An electron and a repulsive charge in a disc with a magnetic field, a flux line and a Neumann wall: local-energy bounds

In effective atomic units, H = ½(−i∇ + A)² + 1/r acts in the 2D continuum region r < 2, with ∂ψ/∂r = 0 at r = 2. The vector potential A_φ = 0.25r + 0.25/r describes a uniform field B = 0.5 and a line of 0.25 flux quanta at the centre. States go as e^(imφ). The wave function is regular at r = 0. Bound E, the lowest level with m = 0, from both sides. Levels are counted within that sector.

Bounds, including intermediate ones, are rounded outwards (lower ones down, upper ones up). Gaps and shortfalls come from the printed numbers.

Here ½(m/r + A_φ)² = 0.03125/r² + 0.0625 + 0.03125r², so the kinetic energy has angular momentum 1/4. Since 1/r + 0.0625 + 0.03125r² ≥ 0.6875, and the lowest level without it is at least 0.07393, E ≥ 0.7614.

Put r = 2x and write the radial function as r^(1/4) f(x). On 0 < x < 1,
  Hf = [−2x f″ − 3f′ + (8 + x + 2x³)f]/(16x).
The boundary condition is f′(1) = −(1/4)f(1). If f > 0 inside, E lies between the extremes of the local energy e = Hf/f (Barta). For e to stay finite, f needs f′(0) = (8/3)f(0) (the cusp).

For f = a₀ + a₁x + a₂x² that means 8a₀ − 3a₁ = 0 and a₀ + 5a₁ + 9a₂ = 0, so f = 27 + 72x − 43x². Then e = (1033 − 272x + 11x² + 144x³ − 86x⁴)/(432 + 1152x − 688x²), which is least near x = 0.96 and greatest at x = 0, so 0.92 ≤ E ≤ 1033/432.

Degree 3 allows:
  f = 3 + 8x + x² − 4x³,
  f′ = 8 + 2x − 12x²,
  f″ = 2 − 24x,
  16x·Hf = 57x + 100x² − 25x³ + 12x⁴ + 2x⁵ − 8x⁶,
  e = (57 + 100x − 25x² + 12x³ + 2x⁴ − 8x⁵)/(48 + 128x + 16x² − 64x³).
Expand both polynomials in x^j(1 − x)^(5 − j):
j | numerator | denominator | ratio
0 | 57 | 48 | 1.188
1 | 385 | 368 | 1.046
2 | 945 | 1008 | 0.938
3 | 1107 | 1232 | 0.899
4 | 636 | 672 | 0.946
5 | 138 | 128 | 1.078
The denominators are positive, so f has no other zero and e is a weighted mean of the ratios. Rows 3 and 0, rounded outwards, prove 0.898 ≤ E ≤ 1.188.

Degree 7 does better:
  f = 96 + 256x + 62x² − 157x³ − 58x⁴ + 51x⁵ + 9x⁶ − 7x⁷,
  f′ = 256 + 124x − 471x² − 232x³ + 255x⁴ + 54x⁵ − 49x⁶,
  f″ = 124 − 942x − 696x² + 1020x³ + 270x⁴ − 294x⁵,
  16x·Hf = 1524x + 4049x² + 1086x³ − 2914x⁴ − 228x⁵ + 544x⁶ − 163x⁷ + 95x⁸ + 18x⁹ − 14x¹⁰,
  e = (1524 + 4049x + 1086x² − 2914x³ − 228x⁴ + 544x⁵ − 163x⁶ + 95x⁷ + 18x⁸ − 14x⁹)/(1536 + 4096x + 992x² − 2512x³ − 928x⁴ + 816x⁵ + 144x⁶ − 112x⁷).
Expand both polynomials in x^j(1 − x)^(9 − j):
j | numerator | denominator | ratio
0 | 1524 | 1536 | 0.99219
1 | 17765 | 17920 | 0.99135
2 | 88342 | 89056 | 0.99198
3 | 246076 | 248144 | 0.99167
4 | 423862 | 427744 | 0.99092
5 | 469158 | 473472 | 0.99089
6 | 334223 | 337008 | 0.99174
7 | 147922 | 149072 | 0.99229
8 | 36981 | 37296 | 0.99155
9 | 3997 | 4032 | 0.99132
Rows 5 and 7, rounded outwards, prove 0.99088 ≤ E ≤ 0.99229. Subdivision sharpens that to 0.99131 ≤ E ≤ 0.99219, with e least at x = 1.

The next level in the sector is Δ ≈ 2.84 higher. Polynomials fitted to flatten e about a numerical solution's energy, checked exactly, give:
degree | lower | upper | gap/Δ | seconds
4 | 0.964 | 1.022 | 0.020 | 0.006
6 | 0.9909 | 0.9922 | 4.6e-4 | 0.01
8 | 0.991549 | 0.991566 | 6.0e-6 | 0.02
10 | 0.99155736 | 0.99155752 | 5.6e-8 | 0.02

At E ≈ 0.9916 the eigenfunction's series begins 1 + 2.67x + 0.647x² − 1.64x³ − 0.576x⁴ + 0.457x⁵, and f/96 begins 1 + 2.67x + 0.646x² − 1.64x³ − 0.604x⁴ + 0.531x⁵. The printed f of degree 7 has ⟨r⟩ ≈ 1.509, against 1.509 for the eigenfunction (both uncertified). Its bounds are 3.1e-4 Δ apart, while its mean energy agrees with E to 1e-8 Δ. The comparison bound falls short of the best upper bound by 0.081 Δ (potential's minimum).

Local-energy bounds on the lowest level at five values of m:
m | lower | upper
1 | 1.6517 | 1.6518
0 | 0.9915 | 0.9916
−1 | 0.8931 | 0.8932
−2 | 1.2505 | 1.2506
−3 | 1.9402 | 1.9403
So E lies above the lowest level of m = −1, and below every level of m = 1, −2 and −3.